Cutting planes from counting electrons and coupling spins: 7 electrons in 6 orbitals of BC at 2.90 Å

BC, with its nuclei 2.90 Å apart along z. We keep 7 electrons in 6 localized ROHF/cc-pVDZ orbitals of the quartet, and freeze the other 4. Filled in the mean field: 1 = s(B), 2 = s(C). Half filled: 3 = pz(B), 4 = px(C), 5 = py(C). Empty: 6 = pz(C).

H = Σ h_pq E_pq + ½ Σ (pq|rs)(E_pq E_rs − δ_qr E_ps), where E_pq = a_p†a_q + b_p†b_q, and a and b annihilate up and down electrons. Our bounds are for this finite model, defined by these rounded integrals, with h_pq = h_qp, (pq|rs) = (qp|rs) = (rs|pq) and all others zero. All energies are in millihartree.
h11 = −2083, h22 = −2814, h33 = −1912, h44 = −2441, h55 = −2441, h66 = −2464, h12 = −27, h13 = −155, h16 = 5, h23 = 30, h26 = 108, h36 = 169
(11|11) = 461, (11|22) = 184, (11|33) = 422, (11|44) = 180, (11|55) = 180, (11|66) = 217, (22|22) = 569, (22|33) = 217, (22|44) = 549, (22|55) = 549, (22|66) = 545, (33|33) = 418, (33|44) = 210, (33|55) = 210, (33|66) = 249, (44|44) = 570, (44|55) = 512, (44|66) = 509, (55|55) = 570, (55|66) = 509, (66|66) = 566
(12|12) = 2, (13|13) = 88, (14|14) = 1, (15|15) = 1, (16|16) = 12, (23|23) = 14, (24|24) = 113, (25|25) = 113, (26|26) = 108, (34|34) = 4, (35|35) = 4, (36|36) = 46, (45|45) = 29, (46|46) = 28, (56|56) = 28
(11|13) = −5, (11|16) = 27, (11|23) = 25, (11|26) = −23, (11|36) = 73, (22|12) = 1, (22|13) = 43, (22|16) = −18, (22|23) = −32, (22|26) = −11, (22|36) = −88, (33|12) = 1, (33|13) = −2, (33|16) = 19, (33|23) = 22, (33|26) = −22, (33|36) = 61, (44|12) = 1, (44|13) = 40, (44|16) = −16, (44|23) = −31, (44|26) = −12, (44|36) = −80, (55|12) = 1, (55|13) = 40, (55|16) = −16, (55|23) = −31, (55|26) = −12, (55|36) = −80, (66|12) = 2, (66|13) = 45, (66|16) = −15, (66|23) = −24, (66|26) = −18, (66|36) = −82
(12|13) = 7, (12|16) = 1, (12|23) = 3, (12|26) = −9, (13|16) = 22, (13|23) = 1, (13|26) = −10, (13|36) = −9, (14|34) = 1, (14|46) = −2, (15|35) = 1, (15|56) = −2, (16|23) = 4, (16|26) = −2, (16|36) = 13, (23|26) = −30, (23|36) = 15, (24|34) = −10, (24|46) = −4, (25|35) = −10, (25|56) = −4, (26|36) = −9, (34|46) = −7, (35|56) = −7

How far can a lower bound on the energy E of the lowest quartet be raised by linear inequalities that can be derived by hand, with no new matrix conditions? The variational 2-RDM (two-electron reduced density matrix) lower bound, or bootstrap, is a semidefinite program. Its unknowns are the one- and two-body moments (expectation values), and it minimizes ⟨H⟩ under conditions that the true state meets. The moments that it finds, the minimizer, need not be those of any state. They can be taken real, and averaged over spin rotations and the changes of orbitals' signs that leave H unchanged. For an open shell, averaging over rotations makes the program smaller but the bound weaker. We start with the sum rules ⟨N⟩ = 7, ⟨E_pq N⟩ = 7⟨E_pq⟩ and ⟨S²⟩ = 15/4, and with ⟨O†O⟩ ≥ 0 for every O that removes two electrons (the P condition), adds two (Q) or moves one (G). At each step we try several further conditions, and keep the cheapest that gains at least half as much as the best.

For orbital 1, say, n1 = E11, m1 = 2 − n1, q1 = n1 − 1, S1 is its spin, and z1, s1 and d1 project on zero, single and double occupation. A configuration lists the number of electrons in each orbital. The upper bound comes from a truncated configuration-interaction (CI) trial state, here CI in the configurations 221110, 201112 and 211111, at −10082.081. Its main configurations, with their weights rounded down, are 221110 97.7%, 201112 1.5%, 211111 0.72%. We build several such states with the help of full CI, which is affordable here, and pick one with a small error. Full CI also guides the search, by showing how much is left to gain. Numbers are computed in floating point unless they are called proved. Proved bounds are rounded outwards. Unproved energies and gains can be off by 1 in their last digit, as we round them so that they add up. Working uses the printed numbers, an expectation value given without working uses the unrounded moments, and a 0 may be a small number rounded.

Step 1. P, Q and G give −10100.825, which leaves a gap of 18.744. We show a few of the moments, rounded, in units of 10⁻³. We mostly pick ones that differ a lot from the trial state's, or that a test below depends on.
moment | meaning | trial state | minimizer
n6 | electrons in pz(C) | 38 | 184
z2 | s(C) empty | 16 | 56
S2·S5 | spin correlation of s(C) and py(C) | 2 | 30
S3·S6 | spin correlation of pz(B) and pz(C) | −2 | −68
S4·S6 | spin correlation of px(C) and pz(C) | 2 | 41
S5·S6 | spin correlation of py(C) and pz(C) | 2 | 41
E63 | an electron from pz(B) to pz(C) | 0 | −129
Against the trial state, the minimizer changes the terms of H that move no electrons by +44.45. Among the others, it saves most on moving an electron from pz(B) to pz(C) (−28.45), then a pair from s(C) to pz(C) (−14.51).

To find the numbered tests, we scan thousands of simple inequalities at the minimizer, and pick a few that it breaks, favouring short ones with a large estimated gain.

(1) Let T = S4 + S5, the spin of px(C) and py(C), and R = S − T. They must couple to spin 3/2, so T·S = ½(S² + T² − R²) is 0 if T² = 0, and otherwise has these ranges: T² = ¾, −¾ to 5/4; T² = 2, −3/2 to 5/2. So 1 + 2 T² − 2 T·S ≥ 0.
⟨T·R⟩ = ⟨S1·S4 + S2·S4 + S3·S4 + S4·S6 + S1·S5 + S2·S5 + S3·S5 + S5·S6⟩ = 3 + 30 + 226 + 41 + 3 + 30 + 226 + 41 = 600
With T·S = T² + T·R, ⟨1 + 2 T² − 2 T·S⟩ = ⟨1 − 2 T·R⟩ = 1000 − 2(600) = −200, which is impossible. The trial state gives 5.1.

(2) The spin of py(C) can couple to s(C) only while that holds one electron, and S2·S5 is −¾ in a singlet and ¼ in a triplet. So S2·S5 ≤ ¼ s2.
⟨¼ s2 − S2·S5⟩ = ¼(11) − 30 = −27.25, which is impossible. The trial state gives 0.

(3) While s(C) holds one electron, the other orbitals have spin 1 or 2, to make 3/2 in all. Then S2·S = ½(S² + S2² − (S − S2)²) is 5/4 or −¾. So S2·S ≤ (5/4) s2.
⟨S2·S⟩ = ⟨¾ s2 + S1·S2 + S2·S3 + S2·S4 + S2·S5 + S2·S6⟩ = ¾(11) + 1 + 1 + 30 + 30 + 3 ≈ 73
⟨(5/4) s2 − S2·S⟩ = (5/4)(11) − 73 ≈ −59, which is impossible. The trial state gives 0.7.

A condition's cost is its number of Lagrange multipliers: one for an equation or inequality, and r(r + 1)/2 for each spin block with r rows, which makes 2034 for P, Q and G. Its gain is the rise in the bound when we add it and solve again.
condition | cost | gain
(1) alone | 1 | 3.286
(2) alone | 1 | 4.393
(3) alone | 1 | 2.513
(3) for every choice of orbitals | 6 | 6.603
(1) for every choice of orbitals | 15 | 3.296
(2) for every choice of orbitals | 30 | 9.227
We keep (3) for every choice of orbitals, and the gap falls to 12.141.

Step 2. The unit is now 10⁻⁴.
moment | meaning | trial state | minimizer
n6 | electrons in pz(C) | 384 | 1495
S2·S3 | spin correlation of s(C) and pz(B) | −25 | −319
S2·S4 | spin correlation of s(C) and px(C) | 18 | 216
S2·S5 | spin correlation of s(C) and py(C) | 18 | 216
E63 | an electron from pz(B) to pz(C) | 0 | −688

(4) The spin of px(C) can couple to s(C) only while that holds one electron. So S2·S4 ≤ ¼ s2.
⟨¼ s2 − S2·S4⟩ = ¼(233) − 216 ≈ −158, which is impossible. The trial state gives 0.2.

(5) W = S2·S3 − 3 S2·S5 vanishes unless s(C) has an unpaired electron. If only orbital 3 has one too, W ≥ −¾, and if only 5 has, W ≥ −¾. If both have, W is −½ in the quartet and ½ ± ½√13 in the doublets. So, rounding down, W ≥ −(11/8) s2.
⟨(11/8) s2 + S2·S3 − 3 S2·S5⟩ = (11/8)(233) + (−319) − 3(216) ≈ −647, which is impossible. The trial state gives 21.

(6) An odd number of electrons in pz(B) leaves a net spin. With Y = q3 and T = 2 S2 + S3, Y + 2Tz is odd, so its square is at least 1, and averaging over rotations gives 3Y² + 4T² ≥ 3.
⟨Y²⟩ = ⟨1 − s3⟩ = 10000 − 9818 = 182
⟨T²⟩ = ⟨3 s2 + ¾ s3 + 4 S2·S3⟩ = 3(233) + ¾(9818) + 4(−319) = 6786.5
⟨3Y² + 4T² − 3⟩ = 3(182) + 4(6786.5) − 30000 = −2308, which is impossible. The trial state gives 471. Mixing in 2308/2779 ≈ 83% of the trial state would repair it, so alone it can close at most that much of the gap.

condition | cost | gain
(4) alone | 1 | 1.431
(5) alone | 1 | 1.445
(6) alone | 1 | 0.270
(2) alone | 1 | 1.431
(4) for every choice of orbitals | 30 | 3.322
(6) for every choice of orbitals | 30 | 0.270
(2) for every choice of orbitals | 30 | 3.322
(5) for every choice of orbitals | 120 | 2.090
We keep (4) for every choice of orbitals, and the gap falls to 8.819.

Step 3.
moment | meaning | trial state | minimizer
n6 | electrons in pz(C) | 384 | 1351
m1n6 | holes in s(B) times electrons in pz(C) | 0 | 194
m2n6 | holes in s(C) times electrons in pz(C) | 696 | 1217
S4·S6 | spin correlation of px(C) and pz(C) | 18 | 230
E63 | an electron from pz(B) to pz(C) | 0 | −722

(7) An odd number of electrons in s(B) and s(C) leaves a net spin. With Y = m1 + m2 − 2 n6 + 1 and T = S1 − S2, Y + 2Tz is odd, so 3Y² + 4T² ≥ 3.
⟨Y²⟩ = ⟨1 + 3 m1 + 3 m2 + 2 z1 + 2 z2 + 8 d6 + 2 m1m2 − 4 m1n6 − 4 m2n6⟩ = 10000 + 3(141) + 3(693) + 2(23) + 2(278) + 8(216) + 2(127) − 4(194) − 4(1217) = 9442
⟨T²⟩ = ⟨¾ s1 + ¾ s2 − 2 S1·S2⟩ = ¾(94) + ¾(136) − 2(19) = 134.5
⟨3Y² + 4T² − 3⟩ = 3(9442) + 4(134.5) − 30000 = −1136, which is impossible. The trial state gives 0.

(8) X = n6 − m2, the electrons in s(C) and pz(C) less 2, takes integer values, so X² ≥ X.
⟨X⟩ = ⟨n6 − m2⟩ = 1351 − 693 = 658
⟨X²⟩ = ⟨m2 + n6 + 2 z2 + 2 d6 − 2 m2n6⟩ = 693 + 1351 + 2(278) + 2(216) − 2(1217) = 598
⟨½X(X − 1)⟩ = ½(598) − ½(658) = −30, which is impossible. The trial state gives 0.

A triangle inequality says that the probabilities of an occupation pattern on three spin orbitals and of its opposite have a nonnegative sum.
condition | cost | gain
(7) alone | 1 | 0.057
(8) alone | 1 | 0.022
(7) and (8) | 2 | 0.057
(8) for every choice of orbitals | 15 | 0.022
(2) for every choice of orbitals | 30 | 0.000
(7) for every choice of orbitals | 60 | 0.091
(5) for every choice of orbitals | 120 | 0.000
all triangle inequalities | 440 | 0.315
The last addition has cut the gain of (2) for every choice of orbitals from 3.322 to 0.000. We keep all triangle inequalities, and the gap falls to 8.504.

In one more step we solve with 4 conditions, but the one that we would keep narrows the gap by under 1%. We stop without it.

Erdahl's T1 condition is ⟨O†O + OO†⟩ ≥ 0 for any sum O of products of three annihilators. The three-body terms cancel. T2 is like T1, but for products of a creator followed by two annihilators. T2′ extends T2 by letting each of its two squares add its own single annihilators, on any of the same orbitals, to O.
These three additions cost 476, and close 55% of the gap. Leaving out each addition in turn would lose 0.614, 2.851 and 0.315. For comparison, P, Q and G would leave 8.639 with all of T1 at a cost of 2695, or 5.091 with all of T2′ at a cost of 30201. On top of all of T2′, our inequalities would still gain 0.803, so it doesn't imply them all.

For the member of the multiplet with Sz = S, which S₊ annihilates, instead of the average over rotations, P, Q and G alone would cost 5772 and leave an energy gap of 3.709.

For the conditions that we kept, the Lagrange multipliers write H as a constant plus terms with nonnegative expectation values (a sum-of-squares certificate, too long to print). Rounding them and the trial state, checking in exact arithmetic and rounding the result outwards proves −10090.585 ≤ E ≤ −10082.080.
Evaluating the certificate in the trial state shows where the remaining gap is, rounded so as to add up: 1.303 in P, 3.007 in Q, 4.075 in G, 0.109 in (3) for every choice of orbitals and 0.010 in (4) for every choice of orbitals. The other condition has under 0.001. Full CI gives −10085.762, so 3.681 of the gap is the trial state's own error.